The low levels of He₂H₃⁶⁺ as a piece of the triangular lattice

Nuclei 1–5, of charges 1, 2, 1, 2, 1, are fixed in the xy plane at (0,1), (2,1), (3,0), (4,1) and (6,1), with x in units of 0.75 and y in units of 0.75√3. An electron in ℝ³, at distances r₁, …, r₅ from them, has H = −½Δ − 1/r₁ − 2/r₂ − 1/r₃ − 2/r₄ − 1/r₅ in atomic units. Which levels lie below −2.76125, and in what order?

Bounds are rounded outwards (lower ones down, upper ones up). Gaps come from the printed bounds.

The point group C₂v makes the sites within {1,5} and {2,4} equivalent. Its 4 symmetry sectors are named here by a function that belongs to each, about the centroid, (s) being the invariant one. The second level of (s) is called 2(s). One s orbital on each of the 5 sites spans 3×(s) and 2×(x), and the 15 p orbitals span 5×(s), 5×(x), 3×(z) and 2×(xz).

The table gives the distances Rᵢⱼ and, from their unrounded values, the potential of the other charges Zⱼ and ⟨H⟩ (rounded up) in each nucleus's own 1s orbital.
site | to 1 | to 2 | to 3 | to 4 | to 5 | Σ Zⱼ/Rᵢⱼ | 1s energy
1 | 0 | 1.5 | 2.60 | 3 | 4.5 | 2.61 | −2.92
2 | 1.5 | 0 | 1.5 | 1.5 | 3 | 3.00 | −4.97
3 | 2.60 | 1.5 | 0 | 1.5 | 2.60 | 3.44 | −3.58

By Birman–Schwinger, the levels below −(2.35)²/2 are as many as the eigenvalues above 2.35 of Σ ZᵢPᵢₙ/n, where Zᵢ is site i's charge and Pᵢₙ projects on its shell n of Sturmians (hydrogen orbitals with exponent 2.35) in the inner product of −½Δ + 2.76125. Past shell N, replacing 1/n by 0 can only lower that count, and by 1/(N+1) only raise it. The larger count is finite once 7/(N+1) < 2.35, from N = 2 on. Interval arithmetic gives these numbers of levels in each sector, and of states in all:
N | (s) | (x) | (z) | others | states | time
2 | 1–11 | 0–9 | 0–3 | 0–2 | 1–25 | 10 ms
3 | 1–4 | 1–2 | 0–1 | 0 | 2–7 | 30 ms
4 | 2–3 | 1–2 | 0–1 | 0 | 3–6 | 30 ms
6 | 2–3 | 1 | 1 | 0 | 4–5 | 60 ms
8 | 3 | 1 | 1 | 0 | 5 | 0.2 s
So exactly 5 states, not counting spin, lie below −2.76125.

Moving the exponent from 2.35 until a count changes encloses each level E.
level | N=4 (0.1 s) | N=8 (0.3 s) | N=12 (2.6 s) | functions | last gap/(−E)
1(s) | [−5.57, −4.84] | [−5.358, −5.267] | [−5.336, −5.305] | 931 | 0.6%
2(s) | [−3.53, −2.92] | [−3.377, −3.334] | [−3.368, −3.356] | 931 | 0.4%
3(s) | [−3.17, −2.35] | [−2.949, −2.890] | [−2.938, −2.925] | 931 | 0.4%
1(x) | [−4.91, −3.80] | [−4.55, −4.39] | [−4.507, −4.458] | 889 | 1%
1(z) | [−3.01, −2.62] | [−2.943, −2.927] | [−2.9400, −2.9377] | 733 | 0.08%
Of 7 pairs of levels in different sectors, these columns order 4, 6 and 6. N = 12 proves 1(s) < 1(x) < 2(s) < (1(z), 3(s), overlapping).

The counts are also what Lehmann's method needs. If (H−λ)(H+2.76125) is negative on the span of m independent trial functions of a sector, the top m of its counted levels lie above λ. With Ritz's upper bounds, even-tempered s, p, d and f Gaussians of that symmetry give
1(s) in [−5.324601, −5.324526], 2(s) in [−3.36340, −3.36321] and 3(s) in [−2.93392, −2.93366] (289 functions, 24 s);
1(z) in [−2.9406, −2.9394] (122 functions, 13 s).
Taking the better of each pair of bounds, 1(s) < 1(x) < 2(s) < 1(z) < 3(s).

The first excitation, to 1(x), costs between 0.817 and 0.867.

With all lengths times 0.5, N = 12 gives 1(s) in [−8.287, −8.275], 1(x) in [−5.693, −5.678], 2(s) in [−4.4461, −4.4422], 1(z) in [−4.0531, −4.0520] and 3(s) in [−3.7365, −3.7272]. So these levels have the same order at both sizes.